Kambe's coupling scheme for a Heisenberg magnet on a graph of six sites and 13 bonds

Site i has spin sᵢ and spin vector Sᵢ (ħ = 1). Find the lowest eigenvalue E₀, and the fields h at which the magnetization jumps when −hΣᵢ Sᵢᶻ is added, for
  (a) H = S₁·S₃ + S₁·S₄ + 3S₁·S₅ + 3S₁·S₆ + S₂·S₃ + S₂·S₄ + 3S₂·S₅ + 3S₂·S₆ + 2S₃·S₄ + 3S₃·S₅ + 3S₃·S₆ + 3S₄·S₅ + 3S₄·S₆, with spin 1 on sites 1, 2, 5 and 6; 1/2 on sites 3 and 4
  (b) H = 2S₁·S₃ + 2S₁·S₄ + 2S₁·S₅ + 2S₁·S₆ + 2S₂·S₃ + 2S₂·S₄ + 2S₂·S₅ + 2S₂·S₆ + 3S₃·S₄ + 2S₃·S₅ + 2S₃·S₆ + 2S₄·S₅ + 2S₄·S₆, with all spins 1
  (c) H = −S₁·S₃ − S₁·S₄ + S₁·S₅ + S₁·S₆ − S₂·S₃ − S₂·S₄ + S₂·S₅ + S₂·S₆ + 3S₃·S₄ + S₃·S₅ + S₃·S₆ + S₄·S₅ + S₄·S₆, with all spins 1
  (d) H = −S₁·S₃ − S₁·S₄ + S₁·S₅ + S₁·S₆ − S₂·S₃ − S₂·S₄ + S₂·S₅ + S₂·S₆ + 2S₃·S₄ + S₃·S₅ + S₃·S₆ + S₄·S₅ + S₄·S₆, with all spins 1/2

(a) Let A = S₁ + S₂, B = S₃ + S₄, C = A + B, D = S₅ + S₆, S = C + D. Then
  H = 2S₃·S₄ + A·B + 3C·D = −(1/2)A² + (1/2)B² − C² − (3/2)D² + (3/2)S² − 3/2.
These squares commute, a group of spin p has the square p(p + 1), and only the triangle rule ties their spins. For each spin of each group, keep the least sum of the terms within it, with the spins of its two parts that reach it:
  For A, spin 0 gives 0; 1 gives −1; 2 gives −3
  For B, spin 0 gives 0; 1 gives 1
  For C, spin 0 from (0, 0) gives 0; 1 from (2, 1) gives −3 + 1 − 2 = −4; 2 from (2, 0) gives −3 − 6 = −9; 3 from (2, 1) gives −3 + 1 − 12 = −14
  For D, spin 0 gives 0; 1 gives −3; 2 gives −9
  For S, spin 0 from (2, 2) gives −9 − 9 = −18; 1 from (3, 2) gives −14 − 9 + 3 = −20; 2 from (3, 2) gives −14 − 9 + 9 = −14; 3 from (3, 2) gives −14 − 9 + 18 = −5; 4 from (3, 2) gives −14 − 9 + 30 = 7; 5 from (3, 2) gives −14 − 9 + 45 = 22

So E₀ = −20 − 3/2 = −43/2, at total spin 1. Minimizing each square separately would give −51/2, 19% too low. The slopes of the lower convex hull of the last line are the fields: the magnetization jumps to 2 at h = 6, to 3 at h = 9, to 4 at h = 12 and to 5 at h = 15.

(b) With the same groups,
  H = 3S₃·S₄ + 2A·B + 2C·D = −A² + (1/2)B² − D² + S² − 6.
The least partial sums are
  For A, spin 0 gives 0; 1 gives −2; 2 gives −6
  For B, spin 0 gives 0; 1 gives 1; 2 gives 3
  For C, spin 0 from (2, 2) gives −6 + 3 = −3; 1 from (2, 1) gives −6 + 1 = −5; 2 from (2, 0) gives −6; 3 from (2, 1) gives −6 + 1 = −5; 4 from (2, 2) gives −6 + 3 = −3
  For D, spin 0 gives 0; 1 gives −2; 2 gives −6
  For S, spin 0 from (2, 2) gives −6 − 6 = −12; 1 from (2, 2) gives −6 − 6 + 2 = −10; 2 from (2, 2) gives −6 − 6 + 6 = −6; 3 from (2, 2) gives −6 − 6 + 12 = 0; 4 from (2, 2) gives −6 − 6 + 20 = 8; 5 from (3, 2) gives −5 − 6 + 30 = 19; 6 from (4, 2) gives −3 − 6 + 42 = 33

So E₀ = −12 − 6 = −18, at total spin 0. Every square is at its own optimum. The magnetization jumps to 1 at h = 2, to 2 at h = 4, to 3 at h = 6, to 4 at h = 8, to 5 at h = 11 and to 6 at h = 14.

(c) With the same groups,
  H = 3S₃·S₄ − A·B + C·D = (1/2)A² + 2B² − C² − (1/2)D² + (1/2)S² − 6.
The least partial sums are
  For A, spin 0 gives 0; 1 gives 1; 2 gives 3
  For B, spin 0 gives 0; 1 gives 4; 2 gives 12
  For C, spin 0 from (0, 0) gives 0; 1 from (1, 0) gives 1 − 2 = −1; 2 from (2, 0) gives 3 − 6 = −3; 3 from (2, 1) gives 3 + 4 − 12 = −5; 4 from (2, 2) gives 3 + 12 − 20 = −5
  For D, spin 0 gives 0; 1 gives −1; 2 gives −3
  For S, spin 0 from (2, 2) gives −3 − 3 = −6; 1 from (3, 2) gives −5 − 3 + 1 = −7; 2 from (3, 2) gives −5 − 3 + 3 = −5; 3 from (3, 2) gives −5 − 3 + 6 = −2; 4 from (3, 2) gives −5 − 3 + 10 = 2; 5 from (3, 2) gives −5 − 3 + 15 = 7; 6 from (4, 2) gives −5 − 3 + 21 = 13

So E₀ = −7 − 6 = −13, at total spin 1. Minimizing each square separately would give −29, 123% too low. The magnetization jumps to 2 at h = 2, to 3 at h = 3, to 4 at h = 4, to 5 at h = 5 and to 6 at h = 6.

(d) With the same groups,
  H = 2S₃·S₄ − A·B + C·D = (1/2)A² + (3/2)B² − C² − (1/2)D² + (1/2)S² − 3/2.
The least partial sums are
  For A, spin 0 gives 0; 1 gives 1
  For B, spin 0 gives 0; 1 gives 3
  For C, spin 0 from (0, 0) gives 0; 1 from (1, 0) gives 1 − 2 = −1; 2 from (1, 1) gives 1 + 3 − 6 = −2
  For D, spin 0 gives 0; 1 gives −1
  For S, spin 0 from (1, 1) gives −1 − 1 = −2; 1 from (2, 1) gives −2 − 1 + 1 = −2; 2 from (2, 1) gives −2 − 1 + 3 = 0; 3 from (2, 1) gives −2 − 1 + 6 = 3

So E₀ = −2 − 3/2 = −7/2, at total spin 0 or 1. Minimizing each square separately would give −17/2, 143% too low. The magnetization jumps to 2 at h = 2 and to 3 at h = 3.